Relaxation rate of a birth–death process with division

A count n = 0, 1, 2, … rises by one at rate b(n) = 8 + 2n (inflow + division) and falls by one at rate d(n) = 6n + 2 min(n, 6) (decay + service). Bound the generator's gap Δ, with no cut-off on n.

Bounds are rounded outwards (lower ones down, upper ones up), and the constant B in Hardy's inequality is rounded up. Percentages come from the printed bounds.

For any observable f, the differences f(n+1) − f(n) decay under a tridiagonal matrix whose row n is −d(n), a(n) = b(n) + d(n+1), −b(n+1). Constants drop out, so its lowest level is Δ. A positive trial vector with successive ratios v(n) gives Chen's Barta-type bound Δ ≥ inf κ(n), κ = a(n) − d(n)/v(n−1) − b(n+1)v(n).
With v = 1, κ = 4 for n ≥ 6, and runs 6, 6, 6, 6, 6, 6, 4, 4, 4, …. Its least value is at n = 6, so Δ ≥ 4.
With v = 21/20, κ = (13n + 285)/70 for n ≥ 6, and runs 5.5, 5.78, 6.06, 222/35, 6.62, 145/21, 363/70, 188/35, 389/70, …. Its least value is at n = 6, so Δ ≥ 363/70.

From π(n+1)/π(n) = b(n)/d(n+1), the equilibrium π runs 0.316, 0.316, 0.198, 0.099, 0.043, 0.017, 0.0065, 0.0024, …, with median 1. Hardy's inequality gives Δ ≥ 1/(4B), where B is the largest product of a tail's probability and the resistance Σ1/(πb) between it and the median. From the unrounded π, the largest on each side are 1/b(0) = 1/8 for n = 0 and 0.170 × 0.738 for n ≥ 3. So Δ ≥ 1/(4 × 0.126) ≥ 1.98.

To force κ ≥ x, take p(n) = b(n+1)v(n) from the pivots p(n) = a(n) − x − b(n)d(n)/p(n−1):
n | b | d | a | p at x = 5.9, rounded down | at 6, up
0 | 8 | 0 | 16 | 10.1 | 10
1 | 10 | 8 | 26 | 12.1 | 12
2 | 12 | 16 | 36 | 14.2 | 14
3 | 14 | 24 | 46 | 16.4 | 16
4 | 16 | 32 | 56 | 18.8 | 18
5 | 18 | 40 | 66 | 21.8 | 20
6 | 20 | 48 | 74 | 24 | 20
7 | 22 | 54 | 82 | 26.6 | 16.6
8 | 24 | 60 | 90 | 29.9 | −2.74
9 | 26 | 66 | 98 | 34.7 | –
10 | 28 | 72 | 106 | – | –
As p(9) ≥ (6/5)b(10), continue with v = 6/5. Then κ(10 + j) − 5.9 ≥ 0.6j + 4.1 ≥ 0, so Δ ≥ 5.9. The pivot −2.74 shows that a finite block has a level at or below 6, so Δ ≤ 6.

The same two tests, with x optimized:
pivots kept | tail v | Δ ≥ | Δ ≤ | width over the best upper bound | seconds
3 | 11/10 | 5.56 | 8.45 | 49% | 0.02
5 | 11/10 | 5.865 | 6.65 | 13% | 0.02
8 | 11/10 | 5.9434 | 6.046 | 1.7% | 0.02
10 | 11/10 | 5.9489 | 5.974 | 0.42% | 0.03
13 | 21/20 | 5.95118 | 5.9534 | 0.037% | 0.02
15 | 21/20 | 5.95122 | 5.95163 | 0.0069% | 0.03
18 | 21/20 | 5.95123 | 5.95127 | <0.001% | 0.03

So 5.95123 ≤ Δ ≤ 5.95127, a width of under 0.001% of the upper bound. Hardy reaches 33% of that bound, and v = 21/20 reaches 87%. The test function n has ⟨b⟩/Var n ≈ 10.7/1.79, about 1.00 times that bound (uncertified).